Three-photon Rabi model with a Kerr term: can a converged truncation be trusted?

A doublet (σz = ±1, σ₊ = σ₋† = |↑⟩⟨↓|) couples to an untruncated oscillator a. In units of a's quantum,
H = a†a + σz + 0.0032a†²a² + 0.08(a³ + a†³)(σ₊ + σ₋).
Among the states that H connects to |1,↓⟩ (one quantum), the lowest level seems to settle when a few are kept. Is that plateau the sector's ground energy?

Bounds are rounded outwards (lower ones down, upper ones up). Gaps and percentages come from the printed numbers.

a³σ₊ annihilates |1,↓⟩, and a†³σ₊ and a†³σ₋ alternately generate |1,↓⟩, |4,↑⟩, |7,↓⟩, |10,↑⟩, |13,↓⟩, …. In this chain d(n) = ⟨n|H|n⟩ and β(n) = ⟨n−1|H|n⟩², counting sites from 0.
|6j+1,↓⟩: d(2j) = (6j+1) − 1 + 0.0032(6j+1)(6j) = 0.1152j² + 6.0192j, β(2j) = 0.0064(6j+1)(6j)(6j−1).
|6j+4,↑⟩: d(2j+1) = (6j+4) + 1 + 0.0032(6j+4)(6j+3) = 0.1152j² + 6.1344j + 5.0384, β(2j+1) = 0.0064(6j+4)(6j+3)(6j+2).
Thus d = 0, 5.0384, 6.1344, 11.288, 12.4992, 17.768, 19.0944, 24.4784, … and β = 0, 0.1536, 1.344, 4.608, 10.9824, 21.504, 37.2096, 59.136, ….

Cut after sites 1, 2, 3, 4, 6 and 8, the chain gives the upper bounds −0.03030360, −0.03165646, −0.03175662, −0.03176570, −0.03176692 and −0.03176695.

Further along, a flat wave of alternating sign has about this energy:
n | (d(n) + d(n+1))/2 | β(n+1) | β(n+2) | mean d minus both √β
2 | 8.7112 | 4.608 | 10.9824 | 3.25
4 | 15.1336 | 21.504 | 37.2096 | 4.40
10 | 35.7832 | 229.7856 | 298.368 | 3.35
20 | 74.8072 | 1599.8976 | 1839.552 | −8.08
40 | 170.1352 | 11908.7616 | 12801.6 | −52.1
100 | 594.3592 | 178034.0736 | 183374.784 | −256
200 | 1762.1992 | 1403235.9936 | 1424284.224 | −616
400 | 5825.8792 | 11142343.8336 | 11225911.104 | −863
1000 | 31840.9192 | 173318899.3536 | 173838855.744 | 5491

For any weight q > 0, a link can lower the energy by at most qψ(n)² + (β/q)ψ(n−1)², by a completed square. So H ≥ diag R, with R(n) = d(n) − q(n) − β(n+1)/q(n+1) and q(0) = 0. The weights q(2j) = 0.0025(6j+1)(6j) and q(2j+1) = 0.0025(6j+4)(6j+3) give
R(2j) = 0.1152j² + 6.0192j − 0.0025(6j+1)(6j) − 2.56(6j+2) = 0.0252j² − 9.3558j − 5.12,
R(2j+1) = 0.1152j² + 6.1344j + 5.0384 − 0.0025(6j+4)(6j+3) − 2.56(6j+5) = 0.0252j² − 9.3306j − 7.7916.
So the lowest energy is E ≥ R(372) = −873.4796.

Now keep up to 420 sites exact. Positive Schur pivots on those sites prove each lower bound. With S = d(0) − E ≈ 868:
last site kept | lower (pivots) | upper (chain cut there) | gap/S | time
52 | −874 (tail) | −58 | 0.94 | 10 ms
101 | −874 (tail) | −213 | 0.76 | 20 ms
169 | −874 (tail) | −454 | 0.48 | 20 ms
246 | −874 (tail) | −685 | 0.22 | 30 ms
330 | −873.5 (tail) | −836.1 | 0.043 | 40 ms
419 | −867.9018 | −867.8940 | 9.0e-6 | 50 ms
(tail): set by the least R further out.

So the plateau is misleading: E lies at least 867.86 below −0.03176695. The last trial state peaks on site 356, |1069,↓⟩, with ⟨a†a⟩ ≈ 1070 and ⟨σz⟩ ≈ −2e-4, where the chain cut after site 8 has ⟨a†a⟩ ≈ 1.02 and ⟨σz⟩ ≈ −0.987 (uncertified). The first bound is short by 0.64% of S.